Which occupied and virtual blocks of T1 and T2 matter: one Si=C bond and one Si–H σ bond of the molecule CC(=[SiH2])CF

The molecule C₃H₇FSi (SMILES CC(=[SiH2])CF, with its heavy atoms numbered from the left). Bond lengths in Å: C2–Si 1.76; Si–H9 1.46. We keep 6 electrons in 6 localized RHF/6-31G orbitals, and freeze the other 42. Filled in the mean field: 1 = σ(C2–Si), 2 = σ(Si–H9), 3 = π(C2–Si). Empty: 4 = π*(C2–Si), 5 = σ*(Si–H9), 6 = σ*(C2–Si).

H = Σ h_pq E_pq + ½ Σ (pq|rs)(E_pq E_rs − δ_qr E_ps), where E_pq = a_p†a_q + b_p†b_q, and a and b annihilate up and down electrons. Our bounds are for this finite model, defined by these rounded integrals, with h_pq = h_qp, (pq|rs) = (qp|rs) = (rs|pq) and all others zero. Repulsion integrals under 10 were replaced by their mean field. All energies are in millihartree.
h11 = −2618, h22 = −2179, h33 = −1946, h44 = −1772, h55 = −1552, h66 = −1726, h12 = −72, h15 = −38, h16 = −98, h25 = −87, h26 = 108, h34 = −107, h56 = 140
(11|11) = 611, (11|22) = 271, (11|33) = 414, (11|44) = 406, (11|55) = 300, (11|66) = 499, (22|22) = 567, (22|33) = 252, (22|44) = 269, (22|55) = 507, (22|66) = 293, (33|33) = 364, (33|44) = 365, (33|55) = 267, (33|66) = 370, (44|44) = 384, (44|55) = 281, (44|66) = 380, (55|55) = 493, (55|66) = 311, (66|66) = 453
(13|13) = 52, (14|14) = 22, (15|15) = 16, (16|16) = 110, (23|23) = 10, (24|24) = 16, (25|25) = 125, (26|26) = 18, (34|34) = 115, (35|35) = 10, (36|36) = 21, (45|45) = 14, (46|46) = 27, (56|56) = 23
(11|15) = −21, (11|16) = 91, (11|25) = 49, (11|26) = −35, (11|34) = 82, (11|56) = −30, (22|15) = 36, (22|16) = −41, (22|25) = −83, (22|34) = −57, (22|56) = −16, (33|16) = 44, (33|25) = 36, (33|26) = −19, (33|34) = 60, (33|56) = −17, (44|16) = 52, (44|25) = 38, (44|26) = −16, (44|34) = 61, (44|56) = −15, (55|15) = 27, (55|16) = −37, (55|25) = −78, (55|34) = −48, (55|56) = −11, (66|15) = −13, (66|16) = 65, (66|25) = 44, (66|26) = −20, (66|34) = 51, (66|56) = −18
(12|25) = 14, (13|14) = 15, (13|24) = −11, (13|45) = −11, (13|46) = 33, (14|36) = 18, (15|16) = −16, (15|34) = −15, (15|56) = −12, (16|34) = 84, (16|56) = −12, (23|24) = −12, (23|45) = −11, (24|35) = −10, (24|45) = 14, (26|34) = −10, (26|56) = 16, (34|56) = −12, (35|45) = −11

We want the energy E of the lowest singlet to within 0.7, using only some blocks of the three-index conditions. A block takes each factor from one class of the mean field's orbitals: occupied (o), {1,2,3}; virtual (v), {4,5,6}. The variational 2-RDM (two-electron reduced density matrix) lower bound, or bootstrap, is a semidefinite program. Its unknowns are the one- and two-body moments (expectation values), and it minimizes ⟨H⟩ under conditions that the true state meets. The moments that it finds, the minimizer, need not be those of any state. They can be taken real, and averaged over spin rotations and the changes of orbitals' signs that leave H unchanged. We start with the sum rules ⟨N⟩ = 6, ⟨E_pq N⟩ = 6⟨E_pq⟩ and ⟨S²⟩ = 0, and with ⟨O†O⟩ ≥ 0 for every O that removes two electrons (the P condition), adds two (Q) or moves one (G). At each step we try further conditions, shortlist them, and from that list keep the cheapest that meets the target, or else the cheapest that gains at least two thirds as much as the best. A new block can be a matrix of its own, or share one with other blocks, which adds the entries between them. If it joins the last matrix that we kept, we count only the rise in cost.

For orbital 1, say, α1 = a1†a1, β1 = b1†b1, α1′ = 1 − α1, n1 = E11, m1 = 2 − n1, S1 is its spin, and z1 and d1 project on zero and double occupation. A configuration lists the number of electrons in each orbital. The upper bound comes from a truncated configuration-interaction (CI) trial state, here multireference CISD (up to two electrons moved from 222000 or 220200), at −8381.90. Its main configurations, with their weights rounded down, are 222000 93.1%, 220200 4.1%, 121101 1.0%, 202020 0.80%, 022002 0.37%, 211110 0.09%. We build several such states with the help of full CI, which is affordable here, and pick one with a small error. Full CI also guides the search, by showing how much is left to gain. Numbers are computed in floating point unless they are called proved. Proved bounds are rounded outwards. Unproved energies and gains can be off by 1 in their last digit, as we round them so that they add up. Working uses the printed numbers, an expectation value given without working uses the unrounded moments, and a 0 may be a small number rounded.

Step 1. P, Q and G give −8386.56, which leaves a gap of 4.66. We show a few of the moments, rounded, in units of 10⁻⁴. We mostly pick ones that differ a lot from the trial state's, or that a test below depends on.
moment | meaning | trial state | minimizer
z2 | σ(Si–H9) empty | 86 | 110
m2m3 | holes in σ(Si–H9) times holes in π(C2–Si) | 31 | 190
m2n4 | holes in σ(Si–H9) times electrons in π*(C2–Si) | 34 | 192
m2n5 | holes in σ(Si–H9) times electrons in σ*(Si–H9) | 348 | 436
E21² | a pair from σ(C2–Si) to σ(Si–H9) | 28 | 89
E32E54 | electrons from σ(Si–H9) to π(C2–Si) and from π*(C2–Si) to σ*(Si–H9) | 129 | 249
E41E63 | electrons from σ(C2–Si) to π*(C2–Si) and from π(C2–Si) to σ*(C2–Si) | 75 | −66
Against the trial state, the minimizer changes the terms of H that move no electrons by +6.9. Among the others, it saves most on moving two electrons from σ(C2–Si) and π(C2–Si) to π*(C2–Si) and σ*(C2–Si) (−2.2), then a pair from σ(C2–Si) to σ*(C2–Si) (−2.1), then a pair from σ(Si–H9) to σ*(Si–H9) (−1.9).
With K = n4 + n5 + n6 electrons excited, ⟨K(K − 1)⟩/⟨K⟩ would be 1 for double excitations alone. It is 1.06 in the trial state and 1.48 in the minimizer, whose excitations come in larger bunches.

To find the numbered tests, we scan thousands of simple three-index inequalities at the minimizer, and pick a few that it breaks, favouring short ones with a large estimated gain.

Erdahl's T1 condition is ⟨O†O + OO†⟩ ≥ 0 for any sum O of products of three annihilators. The three-body terms cancel.
(1) This tests the amplitude for moving a pair from σ(C2–Si) to σ(Si–H9) with the T1 operators u = a2b2a5, v = a1b1a5 and w = a3b3a5, writing (u,v) for ⟨u†v + vu†⟩.
(u,u) = ⟨α2β2α5 + α2′β2′α5′⟩ = ⟨α5 + α2′β2′ − α2′α5 − β2′α5⟩ = 114 + 110 − 109 − 109 = 6
(v,v) = ⟨α1β1α5 + α1′β1′α5′⟩ = ⟨α5 + α1′β1′ − α1′α5 − β1′α5⟩ = 114 + 66 − 28 − 30 = 122
(w,w) = ⟨α3β3α5 + α3′β3′α5′⟩ = ⟨α5 + α3′β3′ − α3′α5 − β3′α5⟩ = 114 + 472 − 51 − 43 = 492
(u,v) = ⟨a2†b2†b1a1⟩ = 44
(u,w) = ⟨a3†b3†b2a2⟩ = 72
(v,w) = ⟨a3†b3†b1a1⟩ = 31
For O = 8u − 2v − w, (O,O) = 64(6) + 4(122) + 492 − 32(44) − 16(72) + 4(31) = −1072, which is impossible. The trial state gives 790.

T2 is like T1, but for products of a creator followed by two annihilators.
(2) This tests the amplitude for moving two electrons from σ(Si–H9) and π*(C2–Si) to π(C2–Si) and σ*(Si–H9) with the T2 operators u = b2†a2a5 and v = b3†a2a4.
(u,u) = ⟨α2β2′α5 + α2′β2α5′⟩ = ⟨α2′ − α2′β2′ − α2′α5 + β2′α5⟩ = 113 − 110 − 109 + 109 = 3
(v,v) = ⟨α2β3′α4 + α2′β3α4′⟩ = ⟨α2′ − α2′β3′ − α2′α4 + β3′α4⟩ = 113 − 47 − 52 + 484 = 498
(u,v) = ⟨−a5†b3†b2a4⟩ = −99
For O = 6u + v, (O,O) = 36(3) + 498 + 12(−99) = −582, which is impossible. The trial state gives 207.

A condition's cost is its number of Lagrange multipliers: one for an equation or inequality, and r(r + 1)/2 for each spin block with r rows, which makes 2034 for P, Q and G. Its least eigenvalue is that of its matrix at the current minimizer, in the moments' units, with a row for each distinct product of operators. Its gain is the rise in the bound when we add it and solve again.
condition | cost | least eigenvalue | gain
T1 on ooo | 37 | 9328 | 0.00
T1 on oov | 423 | −38 | 1.82
T1 on ovv | 423 | −32 | 1.56
T1 on vvv | 37 | 9330 | 0.00
T2 on o†oo | 423 | −5.7 | 0.02
T2 on o†ov | 1863 | −41 | 1.73
T2 on o†vv | 423 | 9306 | 0.00
T2 on v†oo | 423 | 9305 | 0.00
T2 on v†ov | 1863 | −37 | 1.64
T2 on v†vv | 423 | −5.6 | 0.00
We keep T1 on oov, and the gap falls to 2.84.

Step 2.
moment | meaning | trial state | minimizer
z1 | σ(C2–Si) empty | 47 | 58
m1m2 | holes in σ(C2–Si) times holes in σ(Si–H9) | 1 | 91
m1n5 | holes in σ(C2–Si) times electrons in σ*(Si–H9) | 13 | 98
m2n6 | holes in σ(Si–H9) times electrons in σ*(C2–Si) | 8 | 94
E61E43 | electrons from σ(C2–Si) to σ*(C2–Si) and from π(C2–Si) to π*(C2–Si) | −1808 | −1931
⟨K(K − 1)⟩/⟨K⟩ is 1.27, against 1.06 in the trial state.

(3) This tests the amplitude for moving two electrons from σ(C2–Si) and π*(C2–Si) to π(C2–Si) and σ*(Si–H9) with the T2 operators u = b1†a1a3, v = b6†a3a6 and w = b5†a1a4.
(u,u) = ⟨α1β1′α3 + α1′β1α3′⟩ = ⟨β1′ − α1′β1′ + α1′α3′ − β1′α3′⟩ = 117 − 58 + 18 − 57 = 20
(v,v) = ⟨α3α6β6′ + α3′α6′β6⟩ = ⟨α6 − α3′α6 + α3′β6 − α6β6⟩ = 117 − 30 + 50 − 57 = 80
(w,w) = ⟨α1α4β5′ + α1′α4′β5⟩ = ⟨α4 − α1′α4 + α1′β5 − α4β5⟩ = 527 − 31 + 24 − 31 = 489
(u,v) = ⟨a1†b6†b1a6⟩ = 42
(u,w) = ⟨−a3†b5†b1a4⟩ = 37
(v,w) = 0
For O = 13u − 7v − w, (O,O) = 169(20) + 49(80) + 489 − 182(42) − 26(37) + 14(0) = −817, which is impossible. The trial state gives 407.

(4) This tests the amplitude for moving two electrons from σ(C2–Si) and σ(Si–H9) to π(C2–Si) and π*(C2–Si) with the T1 operators u = a1b2a5, v = b1a2a5 and w = a3b4a5.
(u,u) = ⟨α1β2α5 + α1′β2′α5′⟩ = ⟨α5 + α1′β2′ − α1′α5 − β2′α5⟩ = 107 + 21 − 25 − 99 = 4
(v,v) = ⟨β1α2α5 + β1′α2′α5′⟩ = ⟨α5 + β1′α2′ − β1′α5 − α2′α5⟩ = 107 + 21 − 24 − 98 = 6
(w,w) = ⟨α3β4α5 + α3′β4′α5′⟩ = ⟨α3′ − α3′β4 − α3′α5 + β4α5⟩ = 526 − 467 − 30 + 31 = 60
(u,v) = ⟨−a1†b2†b1a2⟩ = 3
(u,w) = ⟨a3†b4†b2a1⟩ = 19
(v,w) = ⟨−a3†b4†b1a2⟩ = −8
For O = 4u − 2v − w, (O,O) = 16(4) + 4(6) + 60 − 16(3) − 8(19) + 4(−8) = −84, which is impossible. The trial state gives 126.

From here on we list a block on its own only if its least eigenvalue is negative, and among the six lowest for single blocks. We try only a few shared matrices: up to five that add a block to the last matrix that we kept and, from step 3, up to two that pair new blocks of the other type, T1 or T2. Where there are more to choose from, we compare their least eigenvalues, and favour low ones. We solve with 12 conditions, and list 7.
condition | cost | least eigenvalue | gain
T1 on ovv | 423 | −11 | 0.14
T2 on o†ov | 1863 | −11 | 0.33
T2 on v†ov | 1863 | −7.9 | 0.23
T2 on v†vv | 423 | −6.9 | 0.01
T1 on oov and ooo in one matrix | 262 | −1.6 | 0.06
T1 on oov and ovv in one matrix | 1233 | −26 | 0.76
T1 on oov and vvv in one matrix | 262 | −8.4 | 0.42
The last addition has cut the gain of T1 on ovv from 1.56 to 0.14. We keep T1 on oov and ovv in one matrix, and the gap falls to 2.08.

Step 3.
moment | meaning | trial state | minimizer
d5 | σ*(Si–H9) doubly occupied | 85 | 95
m1m2 | holes in σ(C2–Si) times holes in σ(Si–H9) | 1 | 80
m2n6 | holes in σ(Si–H9) times electrons in σ*(C2–Si) | 8 | 86
S3·S5 | spin correlation of π(C2–Si) and σ*(Si–H9) | −6 | −11
E61E43 | electrons from σ(C2–Si) to σ*(C2–Si) and from π(C2–Si) to π*(C2–Si) | −1808 | −1920
⟨K(K − 1)⟩/⟨K⟩ is 1.26, against 1.06 in the trial state.

(5) This tests the amplitude for moving two electrons from σ(C2–Si) and π*(C2–Si) to π(C2–Si) and σ*(Si–H9) with the T2 operators u = b5†a3a5, v = b5†a4a5 and w = b5†a1a4.
(u,u) = ⟨α3α5β5′ + α3′α5′β5⟩ = ⟨α5 − α3′α5 + α3′β5 − α5β5⟩ = 105 − 30 + 22 − 95 = 2
(v,v) = ⟨α4α5β5′ + α4′α5′β5⟩ = ⟨β5 + α4α5 − α4β5 − α5β5⟩ = 105 + 25 − 28 − 95 = 7
(w,w) = ⟨α1α4β5′ + α1′α4′β5⟩ = ⟨α4 − α1′α4 + α1′β5 − α4β5⟩ = 514 − 28 + 22 − 28 = 480
(u,v) = ⟨a4†a3α5 − a4†a3β5⟩ = −4 − (−2) = −2
(u,w) = ⟨a3†a5†a4a1⟩ = 38
(v,w) = ⟨−a5†a1α4 + a5†a1β5⟩ = −(−6) + 0 = 6
For O = 12u + 3v − w, (O,O) = 144(2) + 9(7) + 480 + 72(−2) − 24(38) − 6(6) = −261, which is impossible. The trial state gives 429.

We solve with 12 conditions, and list 6.
condition | cost | least eigenvalue | gain
T2 on o†ov | 1863 | −4.3 | 0.16
T2 on v†ov | 1863 | −4.6 | 0.13
T1 on oov, ovv and ooo in one matrix | 487 | −7.9 | 0.51
T1 on oov, ovv and vvv in one matrix | 487 | −7.1 | 0.43
T2 on o†ov and v†oo in one matrix | 3987 | −16 | 0.52
T2 on o†vv and v†ov in one matrix | 3987 | −16 | 0.52
We keep T1 on oov, ovv and ooo in one matrix, and the gap falls to 1.57.

Step 4.
moment | meaning | trial state | minimizer
m1m2 | holes in σ(C2–Si) times holes in σ(Si–H9) | 1 | 66
m2n6 | holes in σ(Si–H9) times electrons in σ*(C2–Si) | 8 | 89
n5n6 | electrons in σ*(Si–H9) times electrons in σ*(C2–Si) | 3 | 78
E52² | a pair from σ(Si–H9) to σ*(Si–H9) | −1810 | −1889
E61E43 | electrons from σ(C2–Si) to σ*(C2–Si) and from π(C2–Si) to π*(C2–Si) | −1808 | −1943
Against the trial state, the minimizer changes the terms of H that move no electrons by +3.56. Among the others, it saves most on moving two electrons from σ(C2–Si) and π(C2–Si) to π*(C2–Si) and σ*(C2–Si) (−2.13), then a pair from σ(Si–H9) to σ*(Si–H9) (−0.98), then a pair from σ(C2–Si) to σ*(C2–Si) (−0.64).

We solve with 10 conditions, and list 5.
condition | cost | least eigenvalue | gain
T2 on o†ov | 1863 | −1.5 | 0.04
T2 on v†ov | 1863 | −0.98 | 0.03
T1 on oov, ovv, ooo and vvv in one matrix | 552 | −2.8 | 0.09
T2 on o†vv and v†ov in one matrix | 3987 | −9.2 | 0.22
T2 on o†oo and v†ov in one matrix | 3987 | −7.5 | 0.12
We keep T2 on o†vv and v†ov in one matrix, and the gap falls to 1.35.

Step 5.
moment | meaning | trial state | minimizer
m1m2 | holes in σ(C2–Si) times holes in σ(Si–H9) | 1 | 38
m1n5 | holes in σ(C2–Si) times electrons in σ*(Si–H9) | 13 | 47
m2n6 | holes in σ(Si–H9) times electrons in σ*(C2–Si) | 8 | 46
E52² | a pair from σ(Si–H9) to σ*(Si–H9) | −1810 | −1887
E61E43 | electrons from σ(C2–Si) to σ*(C2–Si) and from π(C2–Si) to π*(C2–Si) | −1808 | −1930

We solve with 9 conditions, and list 5.
condition | cost | least eigenvalue | gain
T2 on o†ov | 1863 | −0.39 | 0.00
T2 on o†vv, v†ov and o†oo in one matrix | 2934 | −5.2 | 0.23
T2 on o†vv, v†ov and o†ov in one matrix | 7209 | −3.2 | 0.08
T2 on o†vv, v†ov and v†oo in one matrix | 2934 | −0.27 | 0.01
T2 on o†vv, v†ov and v†vv in one matrix | 2934 | −1.6 | 0.03
We keep T2 on o†vv, v†ov and o†oo in one matrix, and the gap falls to 1.12.

Step 6.
moment | meaning | trial state | minimizer
m2 | holes in σ(Si–H9) | 186 | 205
n5 | electrons in σ*(Si–H9) | 189 | 206
m2n6 | holes in σ(Si–H9) times electrons in σ*(C2–Si) | 8 | 28
E52² | a pair from σ(Si–H9) to σ*(Si–H9) | −1810 | −1887
E61E43 | electrons from σ(C2–Si) to σ*(C2–Si) and from π(C2–Si) to π*(C2–Si) | −1808 | −1879

We solve with 7 conditions, and list 3.
condition | cost | least eigenvalue | gain
T2 on o†vv, v†ov, o†oo and o†ov in one matrix | 8910 | −12 | 0.28
T2 on o†vv, v†ov, o†oo and v†oo in one matrix | 3744 | −0.38 | 0.02
T2 on o†vv, v†ov, o†oo and v†vv in one matrix | 3744 | −4.7 | 0.12
We keep T2 on o†vv, v†ov, o†oo and o†ov in one matrix, and the gap falls to 0.84.

Step 7.
moment | meaning | trial state | minimizer
m1 | holes in σ(C2–Si) | 207 | 220
m2 | holes in σ(Si–H9) | 186 | 203
n5 | electrons in σ*(Si–H9) | 189 | 204
E52² | a pair from σ(Si–H9) to σ*(Si–H9) | −1810 | −1881
E61E43 | electrons from σ(C2–Si) to σ*(C2–Si) and from π(C2–Si) to π*(C2–Si) | −1808 | −1858
Against the trial state, the minimizer changes the terms of H that move no electrons by +2.22. Among the others, it saves most on moving a pair from σ(Si–H9) to σ*(Si–H9) (−0.89), then two electrons from σ(C2–Si) and π(C2–Si) to π*(C2–Si) and σ*(C2–Si) (−0.83), then a pair from σ(C2–Si) to σ*(C2–Si) (−0.42).

We solve with 5 conditions, and list 2.
condition | cost | least eigenvalue | gain
T2 on o†vv, v†ov, o†oo, o†ov and v†oo in one matrix | 5445 | −2.1 | 0.09
T2 on o†vv, v†ov, o†oo, o†ov and v†vv in one matrix | 5445 | −2.2 | 0.18
We keep T2 on o†vv, v†ov, o†oo, o†ov and v†vv in one matrix, and the gap falls to 0.66.

T2′ extends T2 by letting each of its two squares add its own single annihilators, on any of the same orbitals, to O.
These seven additions cost 23419, and meet the target. Leaving out each matrix in turn would lose 0.01 and 0.91. So T1 on oov, ovv and ooo in one matrix, the costliest that the target can spare, could now be dropped, which would save 2143 and leave a gap of 0.67. For comparison, P, Q and G would leave 1.48 with all of T1 at a cost of 2695, or 0.55 with all of T2′ at a cost of 30201.

For the conditions that we kept, the Lagrange multipliers write H as a constant plus terms with nonnegative expectation values (a sum-of-squares certificate, too long to print). Rounding them and the trial state, checking in exact arithmetic and rounding the result outwards proves −8382.57 ≤ E ≤ −8381.90.
Evaluating the certificate in the trial state shows where the remaining gap is, rounded so as to add up: 0.06 in P, 0.05 in Q, 0.08 in G, 0.03 in T1 on oov, ovv and ooo in one matrix and 0.44 in T2 on o†vv, v†ov, o†oo, o†ov and v†vv in one matrix. Full CI gives −8382.36, so 0.46 of the gap is the trial state's own error.